Six s and d bosons between the U(5) and SU(3) limits: the lowest L = 0 level

In the interacting boson model of a nucleus, six bosons occupy one s and five d states. With n_d the number of d bosons, d̃_m = (−1)^m d_(−m) and T_k = [d† × d̃] coupled to rank k,
H = 4 n_d − Q·Q, Q = d†s + s†d̃ − (√7/2) T₂,
in units of the quadrupole strength. Bound E, the lowest energy with angular momentum L = 0.

After allowing for any numerical error, bounds are rounded outwards (lower ones down, upper ones up), and gaps come from the printed numbers. In the pair matrices, diagonal elements are rounded down, and the others away from zero.

Q is a generator of SU(3), and Q·Q = C/2 − 3L(L + 1)/8, with the Casimir C = λ² + μ² + λμ + 3λ + 3μ. So at L = 0, H = f − 0.5 C, with f = 4 n_d, and E is at least the sum of the parts' minima. Here f ≥ 0. With C ≤ 12·15 (at λ = 12, μ = 0), E ≥ 0 − 90 ≥ −90.00.

H is also a sum over 15 pairs, once one-body terms are shared among 5 partners. On the pair states (s², d²) of spin 0, (sd, d²) of spin 2 and d² of spin 4, the pair Hamiltonian, rounded so that its lowest eigenvalues can only fall, is [−2, −4.4722; −4.4722, −3], [−2.75, 3.7417; 3.7417, 1.25] and −0.5, with lowest eigenvalues ≥ −7.0001, −4.9927 and −0.5. So E ≥ 15·(−7.0001) ≥ −105.01. Fixing ⟨L·L⟩ = 0 gives −76.90. That optimum is no state, since its unrounded moments give ⟨|d†s − s†d̃|²⟩ ≈ −30 and ⟨T₃·T₃⟩ ≈ −5.8.

Squares of one-body operators can't be negative, so they can be subtracted from H first, as can any multiple of L·L, which vanishes in this sector. The best choice, rounded, is O₁†·O₁ + 0.4406 L·L, with O₁ = −0.097 d†s + 0.156 s†d̃ + 0.022 (√7/2) T₂. The pair matrices become [−2.0189, −4.4045; −4.4045, 1.2179], [−3.327, 3.7393; 3.7393, 2.8264] and −5.0928, with lowest eigenvalues ≥ −5.093, −5.0927 and −5.0928. So E ≥ 15·(−5.093) ≥ −76.40. Unrounded, the bound is −76.40. Reoptimized, it falls to −76.48 without the squares of rank 2, while any other one kind can be left out to these digits.

The lowest L = 0 states of the three symmetry limits, and diagonalization (48 states), give upper bounds. The relaxations' moments are uncertified.
source | bound on E | ⟨n_d⟩ | ⟨n_d²⟩ | ⟨Q·Q⟩
U(5) vibrator | ≤ −29.99 | 0 | 0 | 30.00
O(6) γ-soft rotor | ≤ −59.99 | 2.14 | 6.43 | 68.57
SU(3) rotor | ≤ −75.45 | 3.64 | 14.81 | 90.00
diagonalization | ≤ −76.26 | 3.22 | 12.12 | 89.15
with squares (40 ms) | ≥ −76.40 | 3.16 | 13.19 | 89.03
pairs and L·L (20 ms) | ≥ −76.90 | 2.91 | 17.44 | 88.52
So −76.40 ≤ E ≤ −76.26. Relative to the quadrupole energy 89.15, the gaps are 15% for the separate Casimirs, 0.72% for pairs with ⟨L·L⟩ fixed and 0.16% with squares.

Two lower bounds and the upper bound, for even L up to 8:
L | Casimirs | with squares | E ≤
0 | −90.00 | −76.40 | −76.26
2 | −83.75 | −73.75 | −73.58
4 | −74.50 | −67.58 | −67.35
6 | −62.25 | −57.89 | −57.59
8 | −47.00 | −44.66 | −44.34
E(2) − E(0) lies between 2.51 and 2.82, and the ratio [E(4) − E(0)]/[E(2) − E(0)] between 3.12 and 3.55, which excludes a harmonic vibrator's 2.